# A lower bound for every wave function made of electron pairs in fixed orbitals: three C–H σ bonds of the molecule CH₄ClN (SMILES CNCl)

The molecule CH₄ClN (SMILES CNCl). Bond lengths in Å: C–H4 1.10; C–H5, C–H6 1.09. We keep 6 electrons in 6 delocalized RHF/6-31G orbitals, named by their main parts, and freeze the other 28. Filled in the mean field: 1 = σ(C–H5) + σ(C–H4) + σ(C–H6), 2 = σ(C–H5) − σ(C–H4) − σ(C–H6), 3 = σ(C–H4) − σ(C–H6). Empty: 4 = σ*(C–H6) + σ*(C–H4) + σ*(C–H5), 5 = σ*(C–H6) − σ*(C–H5), 6 = σ*(C–H6) − σ*(C–H4). Only h_pp and the Coulomb and exchange integrals are kept, as no others matter below.

H = Σ h_pq E_pq + ½ Σ (pq|rs) (E_pq E_rs − δ_qr E_ps), where E_pq = a†_p↑ a_q↑ + a†_p↓ a_q↓. It is defined by these rounded integrals, in millihartree, with h_pq = h_qp and (pq|rs) = (qp|rs) = (rs|pq). Any others are zero.
h11 = −3249, h22 = −2857, h33 = −2849, h44 = −2097, h55 = −2129, h66 = −2122
(11|11) = 562, (11|22) = 505, (11|33) = 505, (11|44) = 511, (11|55) = 500, (11|66) = 501, (22|22) = 524, (22|33) = 446, (22|44) = 460, (22|55) = 518, (22|66) = 460, (33|33) = 526, (33|44) = 470, (33|55) = 455, (33|66) = 514, (44|44) = 496, (44|55) = 468, (44|66) = 473, (55|55) = 542, (55|66) = 475, (66|66) = 537
(12|12) = 118, (13|13) = 119, (14|14) = 97, (15|15) = 46, (16|16) = 46, (23|23) = 42, (24|24) = 47, (25|25) = 118, (26|26) = 38, (34|34) = 54, (35|35) = 37, (36|36) = 114, (45|45) = 87, (46|46) = 92, (56|56) = 43

Proved bounds are rounded outwards, the gaps between them come from the printed numbers, and a number after “at most” is rounded up. Means, estimates and other approximate numbers below are rounded one at a time, so a list of them can miss its exact total in the last digit, and one that shows as zero may just be small.

Let E be the lowest energy of 6 electrons among states in which each of these orbitals is either empty or doubly occupied (seniority zero). They include perfect pairing, the antisymmetrized geminal power and pair coupled cluster in these orbitals, so a lower bound on E limits the expectation value of H in any of those wave functions.

## Pairs as hard-core bosons

Let b_p = a_p↓ a_p↑ and N_p = b_p†b_p, which is 0 or 1. The b of different orbitals commute, and b_p b_p† = 1 − N_p. On these states
H = Σ_p (2 h_pp + (pp|pp)) N_p + Σ_{p<q} (4 (pp|qq) − 2 K_pq) N_p N_q + Σ_{p<q} K_pq (b_p†b_q + b_q†b_p),
with K_pq = (pq|pq). Count departures from the mean-field state Φ by x_i = 1 − N_i for its filled orbitals and x_a = N_a for its empty ones. Then the first two sums are
D = −11032 + 2370 x1 + 1706 x2 + 1690 x3 + 1670 x4 + 1774 x5 + 1797 x6 + 1784 x1x2 + 1782 x1x3 − 1850 x1x4 − 1908 x1x5 − 1912 x1x6 + 1700 x2x3 − 1746 x2x4 − 1836 x2x5 − 1764 x2x6 − 1772 x3x4 − 1746 x3x5 − 1828 x3x6 + 1698 x4x5 + 1708 x4x6 + 1814 x5x6

## A trial state

Moving a pair from i to a raises D by some Δ. If that were the only excitation, it would have the amplitude −t, with t = K/(Δ/2 + √(Δ²/4 + K²)), and would lower the energy by K t. These are the main ones.

| i → a | K | Δ | t | K t |
| --- | --- | --- | --- | --- |
| 1 → 4 | 97 | 2190 | 0.044 | 4.3 |
| 1 → 5 | 46 | 2236 | 0.0206 | 0.9 |
| 1 → 6 | 46 | 2255 | 0.020 | 0.9 |
| 2 → 4 | 47 | 1630 | 0.029 | 1.4 |
| 2 → 5 | 118 | 1644 | 0.071 | 8.4 |
| 2 → 6 | 38 | 1739 | 0.022 | 0.8 |
| 3 → 4 | 54 | 1588 | 0.034 | 1.8 |
| 3 → 5 | 37 | 1718 | 0.022 | 0.8 |
| 3 → 6 | 114 | 1659 | 0.068 | 7.8 |

Tuning the amplitudes numerically for the lowest energy gives
ψ = exp(−0.04 b4†b1 − 0.01 b5†b1 − 0.01 b6†b1 − 0.02 b4†b2 − 0.07 b5†b2 − 0.02 b6†b2 − 0.03 b4†b3 − 0.02 b5†b3 − 0.07 b6†b3) Φ.
Summing exactly over its 20 configurations gives ⟨x⟩ ≈ (0.002, 0.006, 0.006, 0.003, 0.005, 0.005). D has the mean −11008.5 and the hops −47.6, both rounded up, so E ≤ −11056.1.

## A nearly linear bound on D

The squares will need a positive multiple of each x, so first get rid of most of D's products. They are large, but they are nearly those of the square of the total charge. With y_i = −x_i and y_a = x_a, the sum Σ y is zero, so we may subtract (Σ λ_p y_p)(Σ y). That takes λ_p + λ_q from the coefficient of each y_p y_q, and λ_p from that of x_p, as x² = x. If every y_p y_q had the same coefficient, taking each λ to be half of it would remove them all. In general we tune the λ numerically for the best final bound, together with the bounds on the products that remain. That tuning allows the square of any combination of the b, or of the b†, and not only the simpler squares in the next section. Tuning the λ, with general squares and nothing rounded, reaches a lower bound of about −11057.4 (computed, not proved). With
λ = (1000, 856, 844, 796, 902, 912),
D = −11032 + 1370 x1 + 850 x2 + 846 x3 + 874 x4 + 872 x5 + 885 x6 − 72 x1x2 − 62 x1x3 − 54 x1x4 − 6 x1x5 − 94 x2x4 − 78 x2x5 + 4 x2x6 − 132 x3x4 − 72 x3x6
Keep each positive product k_ia x_i x_a whose filled and empty orbitals are joined by a hop, and drop the other positive products. Bound each negative one by its own x, using x_p (1 − x_q) ≥ 0:
−72 x1x2 ≥ −72 x1, −62 x1x3 ≥ −62 x1, −54 x1x4 ≥ −54 x1, −6 x1x5 ≥ −6 x1, −94 x2x4 ≥ −94 x4, −78 x2x5 ≥ −78 x5, −132 x3x4 ≥ −132 x4, −72 x3x6 ≥ −72 x6
That leaves
D ≥ −11032 + 1176 x1 + 850 x2 + 846 x3 + 648 x4 + 794 x5 + 813 x6 + 4 x2x6

## Squares that vanish to first order

To first order in its amplitudes, a state like ψ is annihilated by B_i = b_i† + Σ_a t_ia b_a† and by B_a = b_a + Σ_i t_ia b_i. Subtract Σ z_p B_p†B_p from H. Subtract the square of b_i†b_a + t_ia too, with the weight k_ia, which uses up a kept product and costs k_ia t_ia². That removes the hop between i and a exactly if t_ia = K_ia/(z_i + z_a + k_ia). The squares of the B also contain z_p x_p + r_p (1 − x_p), where r_p = Σ_q z_q t_pq², which we round up, and the r are what lowers the bound. A hop c between two filled or two empty orbitals becomes a square when |c| (x_p + x_q) is added, so that is taken from the x too. The z should be as large as all this allows. Subtracting μ Σ y trades the filled orbitals' coefficients against the empty ones'. The numerically tuned value μ = −109 leaves room for
z = (842, 596, 591, 592, 785, 799)
B1 = b1† + (97/1434) b4† + (46/1627) b5† + (46/1641) b6†
B2 = b2† + (47/1188) b4† + (118/1381) b5† + (38/1399) b6†
B3 = b3† + (54/1183) b4† + (37/1376) b5† + (114/1390) b6†
B4 = b4 + (97/1434) b1 + (47/1188) b2 + (54/1183) b3
B5 = b5 + (46/1627) b1 + (118/1381) b2 + (37/1376) b3
B6 = b6 + (46/1641) b1 + (38/1399) b2 + (114/1390) b3

The squares' cross terms also change the hops between two filled or two empty orbitals, to c = K_pq − Σ_s z_s t_ps t_qs. The table below adds up their unrounded sizes for each orbital, and rounds up. The c are about
113.9 for 1–2, 114.7 for 1–3, 37.3 for 2–3, 82.6 for 4–5, 87.6 for 4–6, 39.6 for 5–6

| orbital | coefficient of x, with μ | z | r | sizes of its leftover hops | what is left |
| --- | --- | --- | --- | --- | --- |
| 1 | 1067 | 842 | 3.97 | 228.7 | 0.27 |
| 2 | 741 | 596 | 7.25 | 151.3 | 0.95 |
| 3 | 737 | 591 | 7.18 | 152.1 | 1.08 |
| 4 | 757 | 592 | 6.02 | 170.3 | 0.72 |
| 5 | 903 | 785 | 5.46 | 122.3 | 1.16 |
| 6 | 922 | 799 | 5.08 | 127.2 | 0.88 |

No leftover is negative. The terms k t² add up to at most 0.01. Hence E ≥ −11032 − 3.97 − 7.25 − 7.18 − 6.02 − 5.46 − 5.08 − 0.01 = −11066.97.

The lower bound is at most 10.9 below the upper bound. Evaluating each nonnegative part in ψ shows where that slack lies.

| part | slack |
| --- | --- |
| the squares for the filled orbitals | 1.9 |
| the squares for the empty orbitals | 1.8 |
| the squares for the leftover hops | 6.3 |
| the squares of the b_i†b_a + t | 0.0 |
| the products that were dropped or bounded | 0.8 |
| the leftover terms in x, and rounding | 0.1 |

## Putting the other hops to work

A hop K between two filled or two empty orbitals was paid for by the plain square of b_p + b_q or its adjoint, which doesn't vanish on ψ. Use the square of B_p + B_q instead. It pays for part of the main hops as well, and should win back up to about K Σ_s (t_ps + t_qs)².

| hop | K | estimated gain |
| --- | --- | --- |
| 1–2 | 118 | 3.2 |
| 1–3 | 119 | 3.3 |
| 2–3 | 42 | 1.3 |
| 4–5 | 87 | 2.6 |
| 4–6 | 92 | 2.8 |
| 5–6 | 43 | 1.2 |

Do this for 1–2, 1–3, 2–3, 4–5, 4–6 and 5–6. So subtract Σ Z_pq B_p†B_q, where the matrix Z has z on its diagonal and these K off it, and is positive definite. The amplitudes must now solve Σ_j Z_ij t_ja + Σ_b t_ib Z_ba + k_ia t_ia = K_ia, and r_p = Σ t_pq Z_qs t_sp. With μ = −100, take
z = (1073, 749, 745, 745, 892, 911)
B1 = b1† + 0.0486 b4† + 0.0158 b5† + 0.0157 b6†
B2 = b2† + 0.0218 b4† + 0.0687 b5† + 0.0171 b6†
B3 = b3† + 0.0267 b4† + 0.0166 b5† + 0.0654 b6†
B4 = b4 + 0.0486 b1 + 0.0218 b2 + 0.0267 b3
B5 = b5 + 0.0158 b1 + 0.0687 b2 + 0.0166 b3
B6 = b6 + 0.0157 b1 + 0.0171 b2 + 0.0654 b3

The squares' cross terms also change the hops between two filled or two empty orbitals, to c = K_pq − Z_pq − Σ t_ps Z_su t_uq. The table below adds up their unrounded sizes for each orbital, and rounds up. The c are about
−2.5 for 1–2, −2.6 for 1–3, −3.0 for 2–3, −2.9 for 4–5, −3.0 for 4–6, −2.5 for 5–6

| orbital | coefficient of x, with μ | z | r | sizes of its leftover hops | what is left |
| --- | --- | --- | --- | --- | --- |
| 1 | 1076 | 1073 | 2.51 | 5.2 | 0.31 |
| 2 | 750 | 749 | 5.27 | 5.6 | 0.67 |
| 3 | 746 | 745 | 5.17 | 5.7 | 0.47 |
| 4 | 748 | 745 | 4.03 | 6 | 1.03 |
| 5 | 894 | 892 | 4.43 | 5.5 | 0.93 |
| 6 | 913 | 911 | 4.08 | 5.6 | 0.48 |

No leftover is negative. Rounding the amplitudes leaves hops between filled and empty orbitals whose sizes add up to at most 0.51. The terms k t² add up to at most 0.01. Hence E ≥ −11032 − 2.51 − 5.27 − 5.17 − 4.03 − 4.43 − 4.08 − 0.51 − 0.01 = −11058.01.

The lower bound is at most 2.0 below the upper bound. Evaluating each nonnegative part in ψ shows where that slack lies.

| part | slack |
| --- | --- |
| the squares for the filled orbitals | 0.2 |
| the squares for the empty orbitals | 0.2 |
| the squares for the leftover hops | 0.1 |
| the squares of the b_i†b_a + t | 0.0 |
| the products that were dropped or bounded | 0.8 |
| the leftover terms in x, and rounding | 0.6 |
| rounding of the total and of the rows above | 0.1 |

## Testing a natural-orbital functional

Piris's functional PNOF7 prescribes the means of x_p x_q and b_p†b_q directly, without a wave function. Pair the orbitals as 2–5 and 3–6, and let φ_p = √(⟨x_p⟩(1 − ⟨x_p⟩)). The two orbitals of a pair are excited together, with ⟨b_i†b_a⟩ = −φ_i. Orbitals of different pairs are excited independently, and yet have ⟨b_p†b_q⟩ = −φ_p φ_q. With ⟨x⟩ = 0.006 and 0.006 for the pairs, which is near its minimum, and 0 for any other orbital, its energy is about −11049.9. That is above the proved bound, so this test doesn't rule these means out. We paired only orbitals whose t in the first table is over 0.05, and more pairs could lower that energy.

## Result

So, rounding outwards, −11058.1 ≤ E ≤ −11056.1 is proved for this Hamiltonian. The window is 2.0 millihartree wide, against the 24.1 by which the upper bound lies below the mean-field determinant. Diagonalizing in floating point gives E ≈ −11056.3, which isn't part of the proof.

# The same method for three C–H σ bonds of the molecule CH₄ClN (SMILES CNCl) with its C–H6 bond stretched to 1.40 Å

The molecule CH₄ClN (SMILES CNCl), with its C–H6 bond stretched from 1.09 to 1.40 Å. Bond lengths in Å: C–H4 1.10; C–H5 1.09. We keep 6 electrons in 6 delocalized RHF/6-31G orbitals, named by their main parts, and freeze the other 28. Filled in the mean field: 1 = σ(C–H5) + σ(C–H4) + σ(C–H6), 2 = σ(C–H5) − σ(C–H4), 3 = σ(C–H6). Empty: 4 = σ*(C–H6), 5 = σ*(C–H4) + σ*(C–H5), 6 = σ*(C–H4) − σ*(C–H5). Only h_pp and the Coulomb and exchange integrals are kept, as no others matter below.

H = Σ h_pq E_pq + ½ Σ (pq|rs) (E_pq E_rs − δ_qr E_ps), where E_pq = a†_p↑ a_q↑ + a†_p↓ a_q↓. It is defined by these rounded integrals, in millihartree, with h_pq = h_qp and (pq|rs) = (qp|rs) = (rs|pq). Any others are zero.
h11 = −3141, h22 = −2798, h33 = −2586, h44 = −2145, h55 = −2055, h66 = −2062
(11|11) = 568, (11|22) = 519, (11|33) = 436, (11|44) = 435, (11|55) = 531, (11|66) = 508, (22|22) = 527, (22|33) = 399, (22|44) = 393, (22|55) = 503, (22|66) = 519, (33|33) = 506, (33|44) = 523, (33|55) = 388, (33|66) = 409, (44|44) = 582, (44|55) = 377, (44|66) = 412, (55|55) = 549, (55|66) = 505, (66|66) = 543
(12|12) = 134, (13|13) = 77, (14|14) = 47, (15|15) = 94, (16|16) = 49, (23|23) = 24, (24|24) = 16, (25|25) = 69, (26|26) = 119, (34|34) = 141, (35|35) = 33, (36|36) = 26, (45|45) = 18, (46|46) = 25, (56|56) = 104

Let E be the lowest energy of 6 electrons among states in which each of these orbitals is either empty or doubly occupied (seniority zero).

## Pairs as hard-core bosons

On these states
H = Σ_p (2 h_pp + (pp|pp)) N_p + Σ_{p<q} (4 (pp|qq) − 2 K_pq) N_p N_q + Σ_{p<q} K_pq (b_p†b_q + b_q†b_p),
with K_pq = (pq|pq). Count departures from the mean-field state Φ by x_i = 1 − N_i for its filled orbitals and x_a = N_a for its empty ones. Then the first two sums are
D = −10503 + 2316 x1 + 1713 x2 + 1528 x3 + 1288 x4 + 1735 x5 + 1775 x6 + 1808 x1x2 + 1590 x1x3 − 1646 x1x4 − 1936 x1x5 − 1934 x1x6 + 1548 x2x3 − 1540 x2x4 − 1874 x2x5 − 1838 x2x6 − 1810 x3x4 − 1486 x3x5 − 1584 x3x6 + 1472 x4x5 + 1598 x4x6 + 1812 x5x6

## A trial state

| i → a | K | Δ | t | K t |
| --- | --- | --- | --- | --- |
| 1 → 4 | 47 | 1958 | 0.024 | 1.1 |
| 1 → 5 | 94 | 2115 | 0.0444 | 4.2 |
| 1 → 6 | 49 | 2157 | 0.023 | 1.1 |
| 2 → 4 | 16 | 1461 | 0.011 | 0.2 |
| 2 → 5 | 69 | 1574 | 0.044 | 3.0 |
| 2 → 6 | 119 | 1650 | 0.0717 | 8.5 |
| 3 → 4 | 141 | 1006 | 0.1375 | 19.4 |
| 3 → 5 | 33 | 1777 | 0.019 | 0.6 |
| 3 → 6 | 26 | 1719 | 0.015 | 0.4 |

Tuning the amplitudes numerically for the lowest energy gives
ψ = exp(−0.02 b4†b1 − 0.04 b5†b1 − 0.02 b6†b1 − 0.01 b4†b2 − 0.04 b5†b2 − 0.07 b6†b2 − 0.14 b4†b3 − 0.01 b5†b3 − 0.01 b6†b3) Φ.
Summing exactly over its 20 configurations gives ⟨x⟩ ≈ (0.002, 0.007, 0.019, 0.020, 0.003, 0.005). D has the mean −10467.63 and the hops −71.09, both rounded up, so E ≤ −10538.7.

## A nearly linear bound on D

With y_i = −x_i and y_a = x_a, the sum Σ y is zero, so we may subtract (Σ λ_p y_p)(Σ y). Tuning the λ, with general squares and nothing rounded, reaches a lower bound of about −10539.9 (computed, not proved). With
λ = (968, 908, 640, 632, 846, 966),
D = −10503 + 1348 x1 + 805 x2 + 888 x3 + 656 x4 + 889 x5 + 809 x6 − 68 x1x2 − 18 x1x3 − 46 x1x4 − 122 x1x5 − 120 x2x5 + 36 x2x6 − 538 x3x4 + 22 x3x6 − 6 x4x5
Keep each positive product k_ia x_i x_a whose filled and empty orbitals are joined by a hop, and drop the other positive products. Bound each negative one by its own x, using x_p (1 − x_q) ≥ 0:
−68 x1x2 ≥ −68 x1, −18 x1x3 ≥ −18 x1, −46 x1x4 ≥ −46 x1, −122 x1x5 ≥ −122 x1, −120 x2x5 ≥ −120 x5, −538 x3x4 ≥ −334 x3 − 204 x4, −6 x4x5 ≥ −6 x5
That leaves
D ≥ −10503 + 1094 x1 + 805 x2 + 554 x3 + 452 x4 + 763 x5 + 809 x6 + 36 x2x6 + 22 x3x6

## Squares that vanish to first order

Subtract Σ z_p B_p†B_p from H. Subtract the square of b_i†b_a + t_ia too, with the weight k_ia, which uses up a kept product and costs k_ia t_ia². That removes the hop between i and a exactly if t_ia = K_ia/(z_i + z_a + k_ia). The numerically tuned value μ = −22 leaves room for
z = (872, 639, 450, 450, 677, 715)
B1 = b1† + (47/1322) b4† + (94/1549) b5† + (49/1587) b6†
B2 = b2† + (16/1089) b4† + (69/1316) b5† + (119/1390) b6†
B3 = b3† + (141/900) b4† + (33/1127) b5† + (26/1187) b6†
B4 = b4 + (47/1322) b1 + (16/1089) b2 + (141/900) b3
B5 = b5 + (94/1549) b1 + (69/1316) b2 + (33/1127) b3
B6 = b6 + (49/1587) b1 + (119/1390) b2 + (26/1187) b3

The squares' cross terms also change the hops between two filled or two empty orbitals, to c = K_pq − Σ_s z_s t_ps t_qs. The table below adds up their unrounded sizes for each orbital, and rounds up. The c are about
129.7 for 1–2, 72.8 for 1–3, 20.6 for 2–3, 13.6 for 4–5, 21.7 for 4–6, 99.2 for 5–6

| orbital | coefficient of x, with μ | z | r | sizes of its leftover hops | what is left |
| --- | --- | --- | --- | --- | --- |
| 1 | 1072 | 872 | 3.75 | 202.6 | 1.15 |
| 2 | 783 | 639 | 7.2 | 150.4 | 0.8 |
| 3 | 532 | 450 | 11.97 | 93.4 | 0.57 |
| 4 | 474 | 450 | 12.29 | 35.3 | 0.99 |
| 5 | 785 | 677 | 5.36 | 112.8 | 0.56 |
| 6 | 831 | 715 | 5.74 | 121 | 0.74 |

No leftover is negative. The terms k t² add up to at most 0.28. Hence E ≥ −10503 − 3.75 − 7.2 − 11.97 − 12.29 − 5.36 − 5.74 − 0.28 = −10549.59.

The lower bound is at most 10.9 below the upper bound.

| part | slack |
| --- | --- |
| the squares for the filled orbitals | 1.4 |
| the squares for the empty orbitals | 1.3 |
| the squares for the leftover hops | 7.3 |
| the squares of the b_i†b_a + t | 0.0 |
| the products that were dropped or bounded | 0.8 |
| the leftover terms in x, and rounding | 0.1 |

## Putting the other hops to work

A hop K between two filled or two empty orbitals was paid for by the plain square of b_p + b_q or its adjoint, which doesn't vanish on ψ. Use the square of B_p + B_q instead.

| hop | K | estimated gain |
| --- | --- | --- |
| 1–2 | 134 | 3.9 |
| 1–3 | 77 | 3.7 |
| 2–3 | 24 | 1.1 |
| 4–5 | 18 | 0.9 |
| 4–6 | 25 | 1.2 |
| 5–6 | 104 | 3.1 |

Do this for 1–2, 1–3, 2–3, 4–5, 4–6 and 5–6. So subtract Σ Z_pq B_p†B_q, where the matrix Z has z on its diagonal and these K off it, and is positive definite. The amplitudes must now solve Σ_j Z_ij t_ja + Σ_b t_ib Z_ba + k_ia t_ia = K_ia, and r_p = Σ t_pq Z_qs t_sp. With μ = −51, take
z = (1039, 754, 507, 507, 810, 858)
B1 = b1† + 0.0223 b4† + 0.0463 b5† + 0.0177 b6†
B2 = b2† + 0.0059 b4† + 0.0353 b5† + 0.0683 b6†
B3 = b3† + 0.1366 b4† + 0.0188 b5† + 0.0127 b6†
B4 = b4 + 0.0223 b1 + 0.0059 b2 + 0.1366 b3
B5 = b5 + 0.0463 b1 + 0.0353 b2 + 0.0188 b3
B6 = b6 + 0.0177 b1 + 0.0683 b2 + 0.0127 b3

The squares' cross terms also change the hops between two filled or two empty orbitals, to c = K_pq − Z_pq − Σ t_ps Z_su t_uq. The table below adds up their unrounded sizes for each orbital, and rounds up. The c are about
−2.9 for 1–2, −2.7 for 1–3, −2.2 for 2–3, −3.3 for 4–5, −2.2 for 4–6, −3.4 for 5–6

| orbital | coefficient of x, with μ | z | r | sizes of its leftover hops | what is left |
| --- | --- | --- | --- | --- | --- |
| 1 | 1043 | 1039 | 2.49 | 5.7 | 0.79 |
| 2 | 754 | 754 | 5.56 | 5.1 | 0.46 |
| 3 | 503 | 507 | 10.12 | 5 | 1.12 |
| 4 | 503 | 507 | 10.55 | 5.6 | 0.95 |
| 5 | 814 | 810 | 3.95 | 6.8 | 1.15 |
| 6 | 860 | 858 | 4.33 | 5.7 | 0.63 |

No leftover is negative. Rounding the amplitudes leaves hops between filled and empty orbitals whose sizes add up to at most 0.44. The terms k t² add up to at most 0.18. Hence E ≥ −10503 − 2.49 − 5.56 − 10.12 − 10.55 − 3.95 − 4.33 − 0.44 − 0.18 = −10540.62.

The lower bound is at most 2.0 below the upper bound.

| part | slack |
| --- | --- |
| the squares for the filled orbitals | 0.2 |
| the squares for the empty orbitals | 0.2 |
| the squares for the leftover hops | 0.2 |
| the squares of the b_i†b_a + t | 0.0 |
| the products that were dropped or bounded | 0.8 |
| the leftover terms in x, and rounding | 0.6 |

## Testing a natural-orbital functional

Piris's functional PNOF7 prescribes the means of x_p x_q and b_p†b_q directly, without a wave function. Pair the orbitals as 2–6 and 3–4, and let φ_p = √(⟨x_p⟩(1 − ⟨x_p⟩)). With ⟨x⟩ = 0.006 and 0.02 for the pairs, which is near its minimum, and 0 for any other orbital, its energy is about −10532.8. That is above the proved bound, so this test doesn't rule these means out. We paired only orbitals whose t in the first table is over 0.05, and more pairs could lower that energy.

## Result

So, rounding outwards, −10540.7 ≤ E ≤ −10538.7 is proved for this Hamiltonian. The window is 2.0 millihartree wide, against the 35.7 by which the upper bound lies below the mean-field determinant. Diagonalizing in floating point gives E ≈ −10538.9, which isn't part of the proof.

# The same method for three C–H σ bonds of the molecule CH₄ClN (SMILES CNCl) with its C–H6 bond stretched to 2.35 Å

The molecule CH₄ClN (SMILES CNCl), with its C–H6 bond stretched from 1.09 to 2.35 Å. Bond lengths in Å: C–H4 1.10; C–H5 1.09. We keep 6 electrons in 6 delocalized RHF/6-31G orbitals, named by their main parts, and freeze the other 28. Filled in the mean field: 1 = σ(C–H5) + σ(C–H4), 2 = σ(C–H5) − σ(C–H4), 3 = σ(C–H6). Empty: 4 = σ*(C–H6), 5 = σ*(C–H4) + σ*(C–H5), 6 = σ*(C–H4) − σ*(C–H5). Only h_pp and the Coulomb and exchange integrals are kept, as no others matter below.

H = Σ h_pq E_pq + ½ Σ (pq|rs) (E_pq E_rs − δ_qr E_ps), where E_pq = a†_p↑ a_q↑ + a†_p↓ a_q↓. It is defined by these rounded integrals, in millihartree, with h_pq = h_qp and (pq|rs) = (qp|rs) = (rs|pq). Any others are zero.
h11 = −3028, h22 = −2697, h33 = −2009, h44 = −2033, h55 = −1949, h66 = −1938
(11|11) = 598, (11|22) = 535, (11|33) = 327, (11|44) = 373, (11|55) = 550, (11|66) = 518, (22|22) = 533, (22|33) = 314, (22|44) = 356, (22|55) = 504, (22|66) = 523, (33|33) = 417, (33|44) = 429, (33|55) = 299, (33|66) = 319, (44|44) = 471, (44|55) = 340, (44|66) = 367, (55|55) = 544, (55|66) = 503, (66|66) = 542
(12|12) = 143, (13|13) = 32, (14|14) = 38, (15|15) = 108, (16|16) = 52, (23|23) = 11, (24|24) = 15, (25|25) = 70, (26|26) = 121, (34|34) = 167, (35|35) = 14, (36|36) = 15, (45|45) = 18, (46|46) = 22, (56|56) = 109

Let E be the lowest energy of 6 electrons among states in which each of these orbitals is either empty or doubly occupied (seniority zero).

## Pairs as hard-core bosons

On these states
H = Σ_p (2 h_pp + (pp|pp)) N_p + Σ_{p<q} (4 (pp|qq) − 2 K_pq) N_p N_q + Σ_{p<q} K_pq (b_p†b_q + b_q†b_p),
with K_pq = (pq|pq). Count departures from the mean-field state Φ by x_i = 1 − N_i for its filled orbitals and x_a = N_a for its empty ones. Then the first two sums are
D = −9588 + 2360 x1 + 1773 x2 + 1123 x3 + 597 x4 + 1674 x5 + 1730 x6 + 1854 x1x2 + 1244 x1x3 − 1416 x1x4 − 1984 x1x5 − 1968 x1x6 + 1234 x2x3 − 1394 x2x4 − 1876 x2x5 − 1850 x2x6 − 1382 x3x4 − 1168 x3x5 − 1246 x3x6 + 1324 x4x5 + 1424 x4x6 + 1794 x5x6

## A trial state

| i → a | K | Δ | t | K t |
| --- | --- | --- | --- | --- |
| 1 → 4 | 38 | 1541 | 0.0246 | 0.9 |
| 1 → 5 | 108 | 2050 | 0.053 | 5.7 |
| 1 → 6 | 52 | 2122 | 0.0245 | 1.3 |
| 2 → 4 | 15 | 976 | 0.015 | 0.2 |
| 2 → 5 | 70 | 1571 | 0.044 | 3.1 |
| 2 → 6 | 121 | 1653 | 0.073 | 8.8 |
| 3 → 4 | 167 | 338 | 0.411 | 68.6 |
| 3 → 5 | 14 | 1629 | 0.009 | 0.1 |
| 3 → 6 | 15 | 1607 | 0.009 | 0.1 |

Tuning the amplitudes numerically for the lowest energy gives
ψ = exp(−0.01 b4†b1 − 0.05 b5†b1 − 0.02 b6†b1 − 0.01 b4†b2 − 0.04 b5†b2 − 0.07 b6†b2 − 0.41 b4†b3) Φ.
Summing exactly over its 16 configurations gives ⟨x⟩ ≈ (0.003, 0.007, 0.144, 0.144, 0.004, 0.005). D has the mean −9522.6 and the hops −151.2, both rounded up, so E ≤ −9673.8.

## A nearly linear bound on D

With y_i = −x_i and y_a = x_a, the sum Σ y is zero, so we may subtract (Σ λ_p y_p)(Σ y). Tuning the λ, with general squares and nothing rounded, reaches a lower bound of about −9674.8 (computed, not proved). With
λ = (938, 916, 318, 478, 850, 944),
D = −9588 + 1422 x1 + 857 x2 + 805 x3 + 119 x4 + 824 x5 + 786 x6 − 12 x1x3 − 196 x1x5 − 86 x1x6 − 110 x2x5 + 10 x2x6 − 586 x3x4 + 16 x3x6 − 4 x4x5 + 2 x4x6
Keep each positive product k_ia x_i x_a whose filled and empty orbitals are joined by a hop, and drop the other positive products. Bound each negative one by its own x, using x_p (1 − x_q) ≥ 0:
−12 x1x3 ≥ −12 x1, −196 x1x5 ≥ −196 x1, −86 x1x6 ≥ −86 x1, −110 x2x5 ≥ −110 x5, −586 x3x4 ≥ −586 x3, −4 x4x5 ≥ −4 x5
That leaves
D ≥ −9588 + 1128 x1 + 857 x2 + 219 x3 + 119 x4 + 710 x5 + 786 x6 + 10 x2x6 + 16 x3x6

## Squares that vanish to first order

Subtract Σ z_p B_p†B_p from H. Subtract the square of b_i†b_a + t_ia too, with the weight k_ia, which uses up a kept product and costs k_ia t_ia². That removes the hop between i and a exactly if t_ia = K_ia/(z_i + z_a + k_ia). The numerically tuned value μ = −48 leaves room for
z = (917, 669, 174, 175, 646, 717)
B1 = b1† + (38/1092) b4† + (108/1563) b5† + (52/1634) b6†
B2 = b2† + (15/844) b4† + (70/1315) b5† + (121/1396) b6†
B3 = b3† + (167/349) b4† + (14/820) b5† + (15/907) b6†
B4 = b4 + (38/1092) b1 + (15/844) b2 + (167/349) b3
B5 = b5 + (108/1563) b1 + (70/1315) b2 + (14/820) b3
B6 = b6 + (52/1634) b1 + (121/1396) b2 + (15/907) b3

The squares' cross terms also change the hops between two filled or two empty orbitals, to c = K_pq − Σ_s z_s t_ps t_qs. The table below adds up their unrounded sizes for each orbital, and rounds up. The c are about
138.5 for 1–2, 27.9 for 1–3, 7.9 for 2–3, 13.7 for 4–5, 18.6 for 4–6, 103.8 for 5–6

| orbital | coefficient of x, with μ | z | r | sizes of its leftover hops | what is left |
| --- | --- | --- | --- | --- | --- |
| 1 | 1080 | 917 | 4.03 | 166.5 | 0.53 |
| 2 | 809 | 669 | 7.28 | 146.5 | 0.78 |
| 3 | 171 | 174 | 40.46 | 35.9 | 1.56 |
| 4 | 167 | 175 | 41.17 | 32.4 | 0.77 |
| 5 | 758 | 646 | 6.33 | 117.6 | 0.73 |
| 6 | 834 | 717 | 6.01 | 122.5 | 0.51 |

No leftover is negative. The terms k t² add up to at most 0.08. Hence E ≥ −9588 − 4.03 − 7.28 − 40.46 − 41.17 − 6.33 − 6.01 − 0.08 = −9693.36.

The lower bound is at most 19.6 below the upper bound.

| part | slack |
| --- | --- |
| the squares for the filled orbitals | 2.1 |
| the squares for the empty orbitals | 1.9 |
| the squares for the leftover hops | 14.4 |
| the squares of the b_i†b_a + t | 0.0 |
| the products that were dropped or bounded | 0.6 |
| the leftover terms in x, and rounding | 0.4 |
| rounding of the total and of the rows above | 0.2 |

## Putting the other hops to work

A hop K between two filled or two empty orbitals was paid for by the plain square of b_p + b_q or its adjoint, which doesn't vanish on ψ. Use the square of B_p + B_q instead.

| hop | K | estimated gain |
| --- | --- | --- |
| 1–2 | 143 | 4.5 |
| 1–3 | 32 | 8.7 |
| 2–3 | 11 | 2.9 |
| 4–5 | 18 | 4.7 |
| 4–6 | 22 | 5.7 |
| 5–6 | 109 | 3.4 |

Do this for 1–2, 1–3, 2–3, 4–5, 4–6 and 5–6. So subtract Σ Z_pq B_p†B_q, where the matrix Z has z on its diagonal and these K off it, and is positive definite. The amplitudes must now solve Σ_j Z_ij t_ja + Σ_b t_ib Z_ba + k_ia t_ia = K_ia, and r_p = Σ t_pq Z_qs t_sp. With μ = −50, take
z = (1075, 807, 199, 199, 758, 834)
B1 = b1† + 0.0176 b4† + 0.0549 b5† + 0.0187 b6†
B2 = b2† + 0.0057 b4† + 0.0348 b5† + 0.0693 b6†
B3 = b3† + 0.4176 b4† + 0.0041 b5† + 0.0038 b6†
B4 = b4 + 0.0176 b1 + 0.0057 b2 + 0.4176 b3
B5 = b5 + 0.0549 b1 + 0.0348 b2 + 0.0041 b3
B6 = b6 + 0.0187 b1 + 0.0693 b2 + 0.0038 b3

The squares' cross terms also change the hops between two filled or two empty orbitals, to c = K_pq − Z_pq − Σ t_ps Z_su t_uq. The table below adds up their unrounded sizes for each orbital, and rounds up. The c are about
−3.1 for 1–2, −2.3 for 1–3, −1.7 for 2–3, −2.6 for 4–5, −1.7 for 4–6, −3.7 for 5–6

| orbital | coefficient of x, with μ | z | r | sizes of its leftover hops | what is left |
| --- | --- | --- | --- | --- | --- |
| 1 | 1078 | 1075 | 2.92 | 5.4 | 0.52 |
| 2 | 807 | 807 | 5.48 | 4.9 | 0.58 |
| 3 | 169 | 199 | 34.87 | 4.1 | 0.77 |
| 4 | 169 | 199 | 35.62 | 4.4 | 1.22 |
| 5 | 760 | 758 | 4.79 | 6.3 | 0.49 |
| 6 | 836 | 834 | 4.64 | 5.5 | 1.14 |

No leftover is negative. Rounding the amplitudes leaves hops between filled and empty orbitals whose sizes add up to at most 0.3. The terms k t² add up to at most 0.05. Hence E ≥ −9588 − 2.92 − 5.48 − 34.87 − 35.62 − 4.79 − 4.64 − 0.3 − 0.05 = −9676.67.

The lower bound is at most 2.9 below the upper bound.

| part | slack |
| --- | --- |
| the squares for the filled orbitals | 0.1 |
| the squares for the empty orbitals | 0.1 |
| the squares for the leftover hops | 1.2 |
| the squares of the b_i†b_a + t | 0.0 |
| the products that were dropped or bounded | 0.6 |
| the leftover terms in x, and rounding | 0.7 |
| rounding of the total and of the rows above | 0.2 |

## Testing a natural-orbital functional

Piris's functional PNOF7 prescribes the means of x_p x_q and b_p†b_q directly, without a wave function. Pair the orbitals as 1–5, 2–6 and 3–4, and let φ_p = √(⟨x_p⟩(1 − ⟨x_p⟩)). With ⟨x⟩ = 0.008, 0.011 and 0.16 for the pairs, which is near its minimum, and 0 for any other orbital, its energy is about −9684.7. That is below the bound, so no paired state has these means, and some part of the proof must be negative for them.

| part | value for PNOF7 |
| --- | --- |
| the squares for the filled orbitals | −7.1 |
| the squares for the empty orbitals | −5.6 |
| the squares for the leftover hops | 2.3 |
| the squares of the b_i†b_a + t | 0.0 |
| the products that were dropped or bounded | 1.7 |
| the leftover terms in x, and rounding | 0.7 |

## Result

So, rounding outwards, −9676.7 ≤ E ≤ −9673.8 is proved for this Hamiltonian. The window is 2.9 millihartree wide, against the 85.8 by which the upper bound lies below the mean-field determinant. Diagonalizing in floating point gives E ≈ −9674.0, which isn't part of the proof.